The hyperfine ground state of a quantum dot with 19 nuclei

A spin 1/2, S₁, has H = Σ A S₁·I (model values, MHz) with 1 × ¹¹⁵In (I = 9/2, A = 20), 6 × ⁷¹Ga (I = 3/2, A = 15) and 12 × ¹¹⁵In (I = 9/2, A = 5). Bound the lowest energy E₀.

Bounds are rounded outwards (lower ones down, upper ones up), term by term in the sums for δ. Errors come from the printed bounds.

E₀ is at least the sum of the minima of H's parts, and for spins a ≤ b a dot product lies between −a(b+1) and ab. Nucleus by nucleus, E₀ ≥ −20×(1/2)×(9/2 + 1) − 6×15×(1/2)×(3/2 + 1) − 12×5×(1/2)×(9/2 + 1) = −332.5.

Call the groups' total spins S₂ to S₄. A star of bonds has no sign problem, so by Perron–Frobenius the ground state has each at its largest size, K = 9/2 for S₂, 6×3/2 = 9 for S₃ and 12×9/2 = 54 for S₄. Lieb–Mattis gives its total spin, S = |9/2 + 9 + 54 − 1/2| = 67. The collinear state gives E₀ ≤ −(1/2)×(20×9/2 + 15×9 + 5×54) = −247.5, and group by group E₀ ≥ −20×(1/2)×(9/2 + 1) − 15×(1/2)×(9 + 1) − 5×(1/2)×(54 + 1) = −267.5.

Slice the couplings into nested layers, each with one coupling to a sum of spins S(…):
  5 S₁·S₂ ≥ −5×(1/2)×(9/2 + 1) = −13.75
  10 S₁·S(2,3) ≥ −10×(1/2)×(27/2 + 1) = −72.5
  5 S₁·S(2,3,4) ≥ −5×(1/2)×(135/2 + 1) = −171.25
So E₀ ≥ −257.5.

For spin 1/2 and A > 0 the ground state has every group up and the central spin down, mixed with single flip-flops. Its energy is −ΣAK/2 − δ, where the secular equation reads δ = Σ A²K/(2ΣAK + 2δ − A). Here 2ΣAK = 990 and A²K = 20²×9/2 = 1800, 15²×9 = 2025, 5²×54 = 1350. The right side falls with δ, so upper and lower bounds alternate, starting from half the largest A:
  δ ≤ 10 gives δ ≥ 1800/990 + 2025/995 + 1350/1005 ≥ 1.818 + 2.035 + 1.343 = 5.196
  δ ≥ 5.196 gives δ ≤ 1800/980.392 + 2025/985.392 + 1350/995.392 ≤ 1.837 + 2.056 + 1.357 = 5.25
  δ ≤ 5.25 gives δ ≥ 1800/980.5 + 2025/985.5 + 1350/995.5 ≥ 1.8357 + 2.0547 + 1.3561 = 5.2465
  δ ≥ 5.2465 gives δ ≤ 1800/980.493 + 2025/985.493 + 1350/995.493 ≤ 1.8359 + 2.0549 + 1.3562 = 5.247
So E₀ ≥ −(990/4 + 5.247) = −252.747, and E₀ ≤ −252.7465.

From above, couple spins of sizes a and b to c (a ⊗ b → c), step by step. In a coupled state Sᵢ acts as gᵢS(X) (projection theorem), with g = 1 at first. Joining X to Y adds the energy G times the product S(X)·S(Y), where G = Σ A gᵢgⱼ over the bonds between them:
  Align S(2,3,4) to 135/2: g = 1/15 for spin 9/2, 2/15 for spin 9 and 4/5 for spin 54.
  S₁ with S(2,3,4), 1/2 ⊗ 135/2 → 67: product (4556 − 0.75 − 4623.75)/2 = −34.25, G = 20×(1/15) + 15×(2/15) + 5×(4/5) = 22/3, energy −1507/6.
So E₀ ≤ −1507/6, with S = 67.

Diagonalizing 4 states certifies −252.7468 ≤ E₀ ≤ −252.7467 MHz. Measured from the upper end, and relative to the 5.2467 that it gains below the collinear state, the errors are 1520% for nuclei, 281% for groups, 91% for layers, <0.01% for δ's lower bound on E₀ and 30% for the coupled state. At total Sᶻ = 67, ⟨Sᶻ⟩ ≈ −0.489 for S₁, 4.496 for S₂, 8.996 for S₃ and 53.997 for S₄.